Handy–Bessis bounds for the potential −1/r + 0.5r⁶ (three dimensions, ℓ = 0)

A particle in three dimensions has H = p² + V(r), with V = −1/r + 0.5r⁶ and ħ = 2m = 1. Its angular momentum is ℓ = 0. Bound the lowest level of this sector, E₀.

Bounds, including derived ones, are rounded outwards (lower ones down, upper ones up). Widths come from the printed numbers.

The reduced radial function u obeys −u″ + Uu = Eu, with U = V, and vanishes at the origin like r. The lowest state has no node, so μₜ = ∫rᵗ Gu dr, with G = r, are the moments of a positive measure. For a test function Gh, (H − E)Gh = GR with
  R = −h″ − 2r⁻¹h′ + (0.5r⁶ − r⁻¹ − E)h.
At E = E₀, ∫GRu dr = 0. Taking h = rᵗ gives
  0.5μₜ₊₆ − Eμₜ − μₜ₋₁ − t(t + 1)μₜ₋₂ = 0
With μ₀ = 1, in terms of E, μ₁, μ₋₁, μ₂ and μ₃,
  μ₆ = 2E + 2μ₋₁
  μ₇ = 2 + 2Eμ₁ + 4μ₋₁
  μ₈ = 12 + 2μ₁ + 2Eμ₂
  μ₉ = 24μ₁ + 2μ₂ + 2Eμ₃

Their Hankel matrix must be positive, also when weighted by r⁻¹. For instance,
  μ₄μ₆ − μ₅² = 2Eμ₄ + 2μ₄μ₋₁ − μ₅² ≥ 0
  μ₅μ₇ − μ₆² = −4E² + 2μ₅ − 8Eμ₋₁ + 2Eμ₁μ₅ + 4μ₅μ₋₁ − 4μ₋₁² ≥ 0
Where that fails, some h has R > 0, which the integral above forbids at E₀. At E = 1,
  h = r² − 4r + 4.2
  h′ = 2r − 4
  h″ = 2
  R = 0.5r⁸ − 2r⁷ + 2.1r⁶ − r² + 3r − 6.2 + 3.8r⁻¹
R is positive for r > 0, with minimum 0.20 at r ≈ 1.02. As h > 0 too, the local energy E + R/h exceeds E, and E₀ > 1 (Barta).
At E = 2.6,
  h = r⁴ − 6r³ + 10r² + 0.5r − 8.9
  h′ = 4r³ − 18r² + 20r + 0.5
  h″ = 12r² − 36r + 20
  R = 0.5r¹⁰ − 3r⁹ + 5r⁸ + 0.25r⁷ − 4.45r⁶ − 2.6r⁴ + 14.6r³ − 40r² + 60.7r − 37.36 + 7.9r⁻¹
R is positive for r > 0, with minimum 0.27 at r ≈ 1.46. Here h changes sign at r ≈ 1.87. Kept only where h < 0, so that hR < 0, the test function is a trial state of energy below E, so E₀ < 2.6.
The table has the best bounds found as more moments are used, each with an exactly checked h. Diagonalization guides the search for E. The interval's width is relative to the first excitation energy in this sector, E₁ − E₀ ≈ 8.79.

moments up to | matrix size | E₀ | width | seconds
r⁶ | 4 | none | — | 0.02
r⁸ | 5 | ≥ 1.3 | — | 0.03
r¹⁰ | 6 | [1.84, 2.49] | 0.074 | 0.04
r¹² | 7 | [2.03, 2.23] | 0.023 | 0.04
r¹⁴ | 8 | [2.136, 2.188] | 0.0059 | 0.06
r¹⁶ | 9 | [2.141, 2.1534] | 0.0014 | 0.07
r²⁰ | 11 | [2.15021, 2.15083] | 7.1×10⁻⁵ | 0.1
r²⁴ | 13 | [2.150690, 2.150716] | 3.0×10⁻⁶ | 0.2
r²⁸ | 15 | [2.1507056, 2.1507069] | 1.5×10⁻⁷ | 0.3

With moments up to r¹⁰: without the matrix weighted by r⁻¹, only E₀ ≥ 1.71 is found. Any positive factor may multiply both the measure and the test function, which changes the recursion. With moments up to r¹⁰, and factors scaled to the diagonalized state's size:

factor | E₀ | width
exp(−0.8r) | [1.97, 3.2] | 0.14
exp(−2r) | [1.4, 2.9] | 0.17
exp(−5r) | [1.6, 5.1] | 0.40
exp(−0.4r²) | [2.03, 2.61] | 0.066
exp(−r²) | [1.86, 2.24] | 0.043
exp(−3r²) | [−28.5, 5.2] | 3.8

With the factor exp(−r²),
  R = −h″ + (4r − 2r⁻¹)h′ + (0.5r⁶ − 4r² + 6 − r⁻¹ − E)h
  0.5μₜ₊₆ − 4μₜ₊₂ + [2(2t + 3) − E]μₜ − μₜ₋₁ − t(t + 1)μₜ₋₂ = 0
At E = 2.1,
  h = r⁶ − 5.2r⁵ + 9.4r⁴ − 9.5r³ + 8.3r² − 4.36r + 7.1
  h′ = 6r⁵ − 26r⁴ + 37.6r³ − 28.5r² + 16.6r − 4.36
  h″ = 30r⁴ − 104r³ + 112.8r² − 57r + 16.6
  R = 0.5r¹² − 2.6r¹¹ + 4.7r¹⁰ − 4.75r⁹ + 0.15r⁸ + 18.62r⁷ − 6.15r⁶ − 87.28r⁵ + 117.06r⁴ + 12.99r³ − 108.13r² + 71.256r − 17.75 + 1.62r⁻¹
R is positive for r > 0, with minimum 0.050 at r ≈ 1.30. Also h > 0, so E₀ > 2.1.
At E = 2.26,
  h = r⁴ − r³ − 1.95r² + 2.1r − 5.4
  h′ = 4r³ − 3r² − 3.9r + 2.1
  h″ = 12r² − 6r − 3.9
  R = 0.5r¹⁰ − 0.5r⁹ − 0.975r⁸ + 1.05r⁷ − 6.7r⁶ + 4r⁵ + 27.54r⁴ − 25.14r³ − 20.293r² + 30.204r − 10.596 + 1.2r⁻¹
R is positive for r > 0, with minimum 0.066 at r ≈ 0.849. Here h changes sign at r ≈ 2.07, so E₀ < 2.26.

moments up to | E₀ with this factor | width | seconds
r⁶ | none | — | 0.02
r⁸ | [1.4, 3.7] | 0.26 | 0.04
r¹⁰ | [1.86, 2.24] | 0.043 | 0.04
r¹² | [2.116, 2.22] | 0.012 | 0.05
r¹⁴ | [2.143, 2.165] | 0.0025 | 0.06
r¹⁶ | [2.1472, 2.1514] | 4.8×10⁻⁴ | 0.08
r²⁰ | [2.15062, 2.15078] | 1.8×10⁻⁵ | 0.1
r²⁴ | [2.1507050, 2.150712] | 8.0×10⁻⁷ | 0.2
r²⁸ | [2.15070606, 2.15070630] | 2.7×10⁻⁸ | 0.3

Let E* be the lowest level for ℓ = 1. With test functions r² exp(−r²) h,
  R = −h″ + (4r − 4r⁻¹)h′ + (0.5r⁶ − 4r² + 10 − r⁻¹ − E)h
  0.5μₜ₊₆ − 4μₜ₊₂ + [2(2t + 5) − E]μₜ − μₜ₋₁ − t(t + 3)μₜ₋₂ = 0
  μ₆ = −20 + 2E + 2μ₋₁ + 8μ₂
  μ₇ = 2 − 28μ₁ + 2Eμ₁ + 8μ₋₁ + 8μ₃
  μ₈ = 20 + 2μ₁ − 36μ₂ + 2Eμ₂ + 8μ₄
At E = 5.5,
  h = r⁴ − 6r³ + 11r² − 7r + 7
  h′ = 4r³ − 18r² + 22r − 7
  h″ = 12r² − 36r + 22
  R = 0.5r¹⁰ − 3r⁹ + 5.5r⁸ − 3.5r⁷ − 0.5r⁶ + 24r⁵ − 23.5r⁴ − 72r³ + 87.5r² + 37.5r − 71.5 + 21r⁻¹
R is positive for r > 0, with minimum 0.61 at r ≈ 1.27. Also h > 0, so E* > 5.5.
At E = 6.3,
  h = r⁴ − 3r² + 1.6r − 7.6
  h′ = 4r³ − 6r + 1.6
  h″ = 12r² − 6
  R = 0.5r¹⁰ − 1.5r⁸ + 0.8r⁷ − 7.8r⁶ + 31.7r⁴ − 7.4r³ − 32.7r² + 15.32r + 0.28 + 1.2r⁻¹
R is positive for r > 0, with minimum 0.074 at r ≈ 0.880. Here h changes sign at r ≈ 2.02, so E* < 6.3.
Moments up to r²⁸ put E* in [6.05562771, 6.05562804], and E* − E₀ in [3.90492141, 3.90492198].